Necessary and sufficient conditions for the finite-range well −r² ln r to bind

In the continuum in three dimensions, H = −∇² − g v(r) (ħ = 1, mass ½), with v(r) = −r² ln r for r < 1 and v = 0 beyond. For angular momenta ℓ = 0, 1, 2, 4, 5, 7 and 8, bound the coupling at which the first bound state appears.

Bounds and their coefficients are rounded outwards (lower bounds down, sufficient couplings up). The table of lower bounds and the errors come from the printed numbers.

With t = ln r and λ = ℓ + ½, a sector binds exactly when some w(t), which stands for √r times the radial function, has ∫(w′² + λ²w²) dt < g∫q w² dt, where q = r²v. Hölder's inequality and the sharp Sobolev inequality on the line then require g^p I(p) ≥ C(2λ)^(2p−1), with I(p) = ∫q^p dt and C = p^p Γ(p)²/((p − 1)^(p−1) Γ(2p)) (Glaser–Martin–Grosse–Thirring). p = 1 is Bargmann's condition.

I(1) = ∫₀¹ [−r³ ln(r)] dr = 1/16 = 0.0625, so g ≥ 32λ
I(5/4) ≈ 0.0303074, so g ≥ 42.278λ^(6/5)
I(3/2) ≈ 0.0150750, so g ≥ 41.848λ^(4/3)
I(2) = ∫₀¹ [r⁷ ln²(r)] dr = 1/256 = 0.00390625, so g ≥ 36.950λ^(3/2)
I(3) = ∫₀¹ [−r¹¹ ln³(r)] dr = 1/3456 ≈ 0.000289352, so g ≥ 29.194λ^(5/3)
I(4) = ∫₀¹ [r¹⁵ ln⁴(r)] dr = 3/131072 ≈ 0.0000228882, so g ≥ 24.807λ^(7/4)
I(6) = ∫₀¹ [r²³ ln⁶(r)] dr = 5/31850496 ≈ 1.56983×10⁻⁷, so g ≥ 20.313λ^(11/6)
p → ∞ is Hardy's bound. q peaks at r ≈ 0.779, where dq/dr = −r³ − 4r³ ln r vanishes, and q ≤ 0.09197 gives g ≥ 10.873λ².

The resulting lower bounds on g are:
ℓ | p = 1 | 5/4 | 3/2 | 2 | 3 | 4 | 6 | ∞
0 | 16.0 | 18.40 | 16.6 | 13.0 | 9.19 | 7.37 | 5.70 | 2.71
1 | 48.0 | 68.7 | 71.8 | 67.8 | 57.3 | 50.4 | 42.7 | 24.4
2 | 80.0 | 126 | 141.9 | 146.0 | 134 | 123 | 108 | 67.9
4 | 144 | 257 | 310 | 352 | 358 | 344 | 320 | 220
5 | 176 | 327 | 406 | 476 | 500 | 490 | 462 | 328
7 | 240 | 474 | 614 | 758 | 838 | 843 | 816 | 611
8 | 272 | 551 | 725 | 915 | 1033 | 1049 | 1027 | 785

Martin's s-wave condition is g² ∫v dr ∫r²v dr ≥ 1. Here ∫v dr = 1/9 ≈ 0.111111 and ∫r²v dr = 1/25 = 0.04, so g ≥ 14.9.

Any trial w gives a sufficient coupling, the left side's integral over the right's. Calogero's has a kink at r = R, and the Sobolev optimizers are smooth.
ℓ = 0: √min(r/R, R/r) with R = 0.68 gives 1/0.049356, or 20.3. √sech(ln(r/0.63)) gives (3π/8)/0.0593442, or 19.86.
ℓ = 1: min(r/R, R/r)^(3/2) with R = 0.7 gives 3/0.034396, or 87.3. √sech(3 ln(r/0.67)) gives (9π/8)/0.0476178, or 74.23.
ℓ = 2: min(r/R, R/r)^(5/2) with R = 0.72 gives 5/0.026162, or 192. sech(5 ln(r/0.68)/2) gives (20/3)/0.0438696, or 152.0.
ℓ = 4: min(r/R, R/r)^(9/2) with R = 0.74 gives 9/0.017445, or 516. sech²(9 ln(r/0.7)/4) gives (72/5)/0.0384509, or 374.6.
ℓ = 5: min(r/R, R/r)^(11/2) with R = 0.74 gives 11/0.014875, or 740. sech²(11 ln(r/0.71)/4) gives (88/5)/0.0342216, or 514.3.
ℓ = 7: min(r/R, R/r)^(15/2) with R = 0.76 gives 15/0.011444, or 1311. sech²(15 ln(r/0.73)/4) gives 24/0.0277491, or 864.9.
ℓ = 8: min(r/R, R/r)^(17/2) with R = 0.77 gives 17/0.010229, or 1662. sech³(17 ln(r/0.73)/6) gives (1088/35)/0.0290447, or 1070.3.

A validated node count gives the true thresholds, and relative errors are measured from the middle of its interval. The table has them for the better upper bound and for the best finite p above. Its last columns share out the latter's loss, unless that is negligible, between the two inequalities, in the true state (uncertified).
ℓ | between | upper bound's error | p | its error | Hölder's share | Sobolev's
0 | 18.945 and 18.946 | 4.8% | 5/4 | 2.9% | 85% | 15%
1 | 73.866 and 73.867 | 0.49% | 3/2 | 2.8% | 86% | 14%
2 | 150.76 and 150.77 | 0.82% | 2 | 3.2% | 82% | 18%
4 | 369.27 and 369.28 | 1.4% | 3 | 3.1% | 73% | 27%
5 | 510.74 and 510.75 | 0.70% | 3 | 2.1% | 77% | 23%
7 | 858.09 and 858.10 | 0.79% | 4 | 1.8% | 70% | 30%
8 | 1064.04 and 1064.05 | 0.59% | 4 | 1.4% | 73% | 27%

Where the rounded working above lands on a short decimal, the bound is taken one unit further out, to allow for the digits not shown.